The saturation field of the spin-(3/2, 1) Heisenberg ladder with staggered dimerization

Each cell n ∈ ℤ has spins aₙ and bₙ of lengths 3/2 and 1 (ħ = 1), and

H = H₀ − h Sᶻ_total, with H₀ = Σₙ [−bₙ·aₙ₊₁ + aₙ·bₙ₊₁ + 2 aₙ·bₙ].

Bracket h_sat, the least h at which the polarized state is a ground state.

Upper bounds are rounded up.

The polarized state has ⟨H₀⟩ = −3/2 + 3/2 + 2 × 3/2 = 3 per cell. A magnon (one spin lowered by a step) of momentum k costs an eigenvalue of h + T, where the Hermitian matrix T has

T_aa = −2, T_bb = −3, T_ab = √6 (1 − 0.5 e^(−ik) + 0.5 e^(ik)).

With u = cos k, det(h + T) = h² − 5h + 6u² − 6. This is h(h − 5) at k = 0 and h(h − 5) at k = π. Over all k, the largest root in h occurs at cos k = 0. Below it a magnon lowers the energy, so h_sat ≥ h₁ = 6, where det(h + T) = 6u².

For each spin let ν = s − Sᶻ and β = S⁺/√(2s). Then, summing the quadratic form over sites, H = const + β†(h + T)β + V, with

V = Σₙ [−ν(bₙ)ν(aₙ₊₁) + ν(aₙ)ν(bₙ₊₁) + 2 ν(aₙ)ν(bₙ) + (h − 2) ν(aₙ)(ν(aₙ) − 1)/3 + (h − 3) ν(bₙ)(ν(bₙ) − 1)/2].

At h = 6, with |A|² = A†A, β†(h + T)β = Σₙ [(1/6) |a⁺ₙ + 2a⁺ₙ₊₁ + 3b⁺ₙ₊₁ − a⁺ₙ₊₂|² + (1/6) |a⁺ₙ + a⁺ₙ₊₂|²]. Magnons attract through ν(bₙ)ν(aₙ₊₁), so h₁ might not suffice.

From above, H is the sum of the translates of

K = −b₁·a₂ + a₁·b₂ + a₁·b₁ + a₂·b₂ − h[(1/2) (aᶻ₁ + aᶻ₂ + bᶻ₁ + bᶻ₂)],

whose polarized state lies below all its states with 1, 2, 3 and 4 magnons beyond h ≈ 8.2271, 7.165, 5.742 and 4.477 respectively (no larger number needs more than the highest of these), so h_sat ≤ 8.228. Adding to K the best terms that cancel between translates gives 6.00001.

So 6 ≤ h_sat ≤ 6.00001, which is within 0.00001 of h₁. The upper bound comes from K with the best terms added, by a separate certificate that is not printed.

With coupling g on aₙ·bₙ, the cluster a₁…a₃ confirms each h₁ as h_sat to 0.00001:

g | h₁ | reached at
0.5 | (5 + √409)/8 ≈ 3.1530 | cos k = 0
1 | 4 | cos k = 0
3 | (15 + √321)/4 ≈ 8.2291 | cos k = 0
4 | 5 + √31 ≈ 10.5678 | cos k = 0
6 | (15 + √249)/2 ≈ 15.3899 | cos k = 0